How much frustration a ferromagnet on a six-coordinated hexagonal net survives, J = (−1, J₂, −1)

Spins 1/2 sit on an infinite six-coordinated hexagonal net. Its 3D cell has six sites (A1 to A6), and A3(0,0,−1) is A3 shifted by (0,0,−1) cells. Each cell's 18 bonds form three symmetry classes:
class 1, J₁ = −1: A1–A2, A1–A3, A2–A3(0,0,−1), A4–A5(1,0,0), A4–A6, A5–A6(−1,0,1) (making chains)
class 2, J₂ > 0: A1–A4(−1,−1,0), A1–A6(1,1,0), A2–A5(0,−1,−1), A2–A6(−1,1,0), A3–A4(−1,1,0), A3–A5(2,1,0) (making chains)
class 3, J₃ = −1: A1–A4(0,1,0), A1–A6(−1,0,0), A2–A5(1,1,−1), A2–A6, A3–A4, A3–A5 (making chains)
H = Σ J Sᵢ·Sⱼ counts each bond once, with ħ = 1. Bound J₂*, the largest J₂ at which the fully polarized state is a ground state.

Bounds are rounded outwards (lower ones down, upper ones up), and a tiny safety margin can shift even round values. Gaps come from the printed bounds.

Let p₁, p₂, p₃ average the singlet projector Π = 1/4 − S·S by class. A cell's energy exceeds the polarized state's by 6p₁ − 6J₂p₂ + 6p₃. Three spins obey aΠ₁₂ + bΠ₂₃ ≥ Π₁₃/(1/a + 1/b) for a, b > 0, like conductances in series. The path A1–A6(−1,0,0)–A5(0,0,−1)–A2(−1,−1,0)–A6(−1,−1,0)–A4(−1,−1,0) spans a class-2 bond. Sharing each ferromagnetic coupling among that path's symmetry copies gives 1/2 to each of its two class-1 bonds and 1/3 to each of its three class-3 bonds. So J₂* ≥ 1/(2 × 2 + 3 × 3) = 1/13.

To test magnons of long wavelength, tilt the spins by small angles proportional to u = 0, 0, −3, −5, −5, −2 on A1, A2, A3, A4, A5, A6, growing by 0, 9 and 0 per cell along the axes. A bond's Π is then proportional to (Δu)², and by class Σ(Δu)² is 4 × 3² = 36, 4 × 7² + 2 × 14² = 588 and 4 × 2² + 2 × 4² = 48. So J₂* ≤ (36 + 48)/588 = 1/7 < 0.143.

A search for compact bound states of two, three or four magnons found none that beats one magnon.

Spread the coefficients of 6p₁ − 6J₂p₂ + 6p₃ over a cluster to make an operator W, perhaps with added terms whose weights cancel over equivalent places. If W ≥ 0, then summing its symmetry copies shows that no state lies below the polarized one, so J₂* ≥ J₂. Here are five of 38 clusters tried with tuned weights, each the best trade-off of bound and simplicity in its size range, except IV, picked as a weaker contrast:
I, a hexagon with two of its 24 neighbours: A1, A3, A4, A5(1,0,0), A3(1,0,0), A4(0,1,0), A6(−1,0,0), A2(0,−1,1)
II, a hexagon with four of its 24 neighbours: A1, A2, A6(−1,1,0), A1(0,1,0), A4(−1,0,0), A6(−1,0,0), A2(−1,0,0), A4(0,1,0), A3(0,1,0), A5(0,1,−1)
III, a hexagon with six of its 24 neighbours: A1, A2, A6(−1,1,0), A1(0,1,0), A4(−1,0,0), A6(−1,0,0), A2(−1,0,0), A4(0,1,0), A3(0,1,0), A5(0,1,−1), A6, A1(−1,−1,0)
IV, a hexagon with six of its 24 neighbours and one further site: A1, A2, A6, A1(−1,−1,0), A3(−1,−1,0), A4(−1,−1,0), A4, A6(−1,−1,0), A1(0,−1,0), A4(−1,0,0), A6(−1,0,0), A5(0,−1,0), A5(1,0,−1)
V, a hexagon with eight of its 24 neighbours: A1, A2, A6(−1,1,0), A1(0,1,0), A4(−1,0,0), A6(−1,0,0), A2(0,1,0), A4(−1,1,0), A3, A5(0,0,−1), A2(−1,0,0), A4(0,1,0), A3(0,1,0), A5(0,1,−1)
The table has the best J₂ at which a search by Newton's method certified each, to 0.001, with the number of free weights in brackets.
cluster | sites | equal weights | tuned weights | added pair terms | added four-site terms | gap relative to 0.143 | seconds
I | 8 | 0.052 | 0.076 (2) | 0.076 (3) | none free | 47% | 0.4
II | 10 | 0.099 | 0.111 (4) | 0.137 (10) | 0.140 (34) | 2.1% | 3
III | 12 | 0.082 | 0.115 (6) | 0.141 (15) | not run | 1.4% | 2
IV | 13 | 0.090 | 0.111 (5) | 0.139 (23) | not run | 2.8% | 9
V | 14 | 0.076 | 0.111 (7) | 0.141 (28) | not run | 1.4% | 17

At J₂ = 0.11, number the sites of II from 1 to 10 and share out these weights evenly:
Π, class 1, total 6: 3.1 over 1–2, 5–6; 2.9 over 3–10, 4–9
Π, class 2, total −0.66: −0.66 over 2–3, 4–5
Π, class 3, total 6: 0.6 over 1–6; 2.4 over 1–8, 6–7; 0.6 over 3–4; 2.4 over 7–10, 8–9
Interval Cholesky factorization proves W ≥ 0.0024 outside the polarized multiplet, where it vanishes, so J₂* ≥ 0.11. The table's 0.111 comes from a separate certificate at that J₂, with the weights tuned to seven decimals.

The best lower bound is the table's entry for III with added pair terms, whose certificate isn't printed. So 0.141 ≤ J₂* ≤ 0.143. The two sides are only 0.002 apart.